Delsarte–Yudin bounds for 24 particles on a circle with the flat-topped repulsion exp(−(r/1.5)⁸)

N = 24 classical particles lie on the unit circle in ℝ², and r is the chord between two. The energy E sums exp(−(r/1.5)⁸) over all 276 pairs, and E₀ is its minimum. Particles may coincide.

Bounds, including those on the energy's second difference in N, are rounded outwards (lower ones down, upper ones up). Gaps and the slack on the trial come from the printed bounds.

Write exp(−(r/1.5)⁸) as f(t), with t = x·y = 1 − r²/2. For a pair at the angle θ put P_k(t) = cos kθ. By the addition theorem, each structure factor S_k = 1 + (1/12) Σ_pairs P_k(t) is a sum of squares. For h = Σ c_k P_k,
E = 288 c₀ − 12 h(1) + Σ_pairs (f − h) + 12 Σ_(k≥1) c_k S_k,
so E₀ ≥ 288 c₀ − 12 h(1) if h ≤ f and c₁, c₂, … ≥ 0. Numerically f = 0.506 + 0.609 P₁ − 0.0116 P₂ − 0.142 P₃ + 0.00858 P₄ + 0.0419 P₅ − 0.00530 P₆ + … The negative P₂ term rules out h = f.

Linear programs find h, and interval arithmetic proves h ≤ f. The dual optimum (uncertified) gives a particle w partners at each contact point t, and its first negative S_k shows the least degree worth trying next.
degree | t (w) with w ≥ 0.01 | f(t) | lower bound | next S_k ≤ −0.002 (k ≤ 30) | seconds
1 | −0.391 (17.3), 1 (5.7) | 0.097, 1 | 88.95 | S₂ = −5.2 | 0.03
2 | −0.5 (16), 1 (7) | 0.042, 1 | 92.141720 | – | 0.04

The best of 300 descents puts the particles on 3 sites, to within r = 0.02: 3 sites holding 8. Pairs of sites lie at t = −1/2 (×3). Its S_k start 0, 0, 24, 0, 0, 24. Its verified energy gives 92.141720 ≤ E₀ ≤ 92.141721. Random positions average 139.78, so the correlation energy (the amount that the upper bound saves) is 47.64. Relative to the correlation energy, the gap is 6.7% at degree 1 and under 0.0001% at 2.

A short certificate is exactly
h = 0.36159 + 0.5447 P₁ + 0.0937 P₂,
with h ≤ f proved on 14 subintervals. It has h(1) = 0.99999 against f(1) = 1, so E₀ ≥ 92.13804. Its slack on the trial is 0.00368. From unrounded values, the S_k supply under 0.1% of that. The table shares out the rest, assigning the trial's pairs to the nearest local minimum of f − h.
t | P₁, P₂ | f | h | pairs | share of slack
−0.5 | −0.5, −0.5 | 0.04240 | 0.04239 | 192 | 77.2%
1 | 1, 1 | 1.00000 | 0.99999 | 84 | 22.8%

The same h gives E₀ ≥ 0.180795N² − 0.499995N for every N.
N | lower | trial's sites × occupancy | upper
22 | 76.504 | 1×8 + 2×7 | 76.812
23 | 84.140 | 2×8 + 1×7 | 84.446
24 | 92.13804 | 3×8 | 92.141721
25 | 100.497 | 1×9 + 2×8 | 100.805
26 | 109.217 | 2×9 + 1×8 | 109.524
With the best bounds for 24, this puts E₀(25) − 2E₀(24) + E₀(23) between 0.35 and 0.97.

Must particles come close? If all pairs have r ≥ r₀, h ≤ f is only needed there, and degree 30 gives E ≥ 92.2056 for r₀ = 0.02. That exceeds the upper bound, so every ground state has a pair with r < 0.02.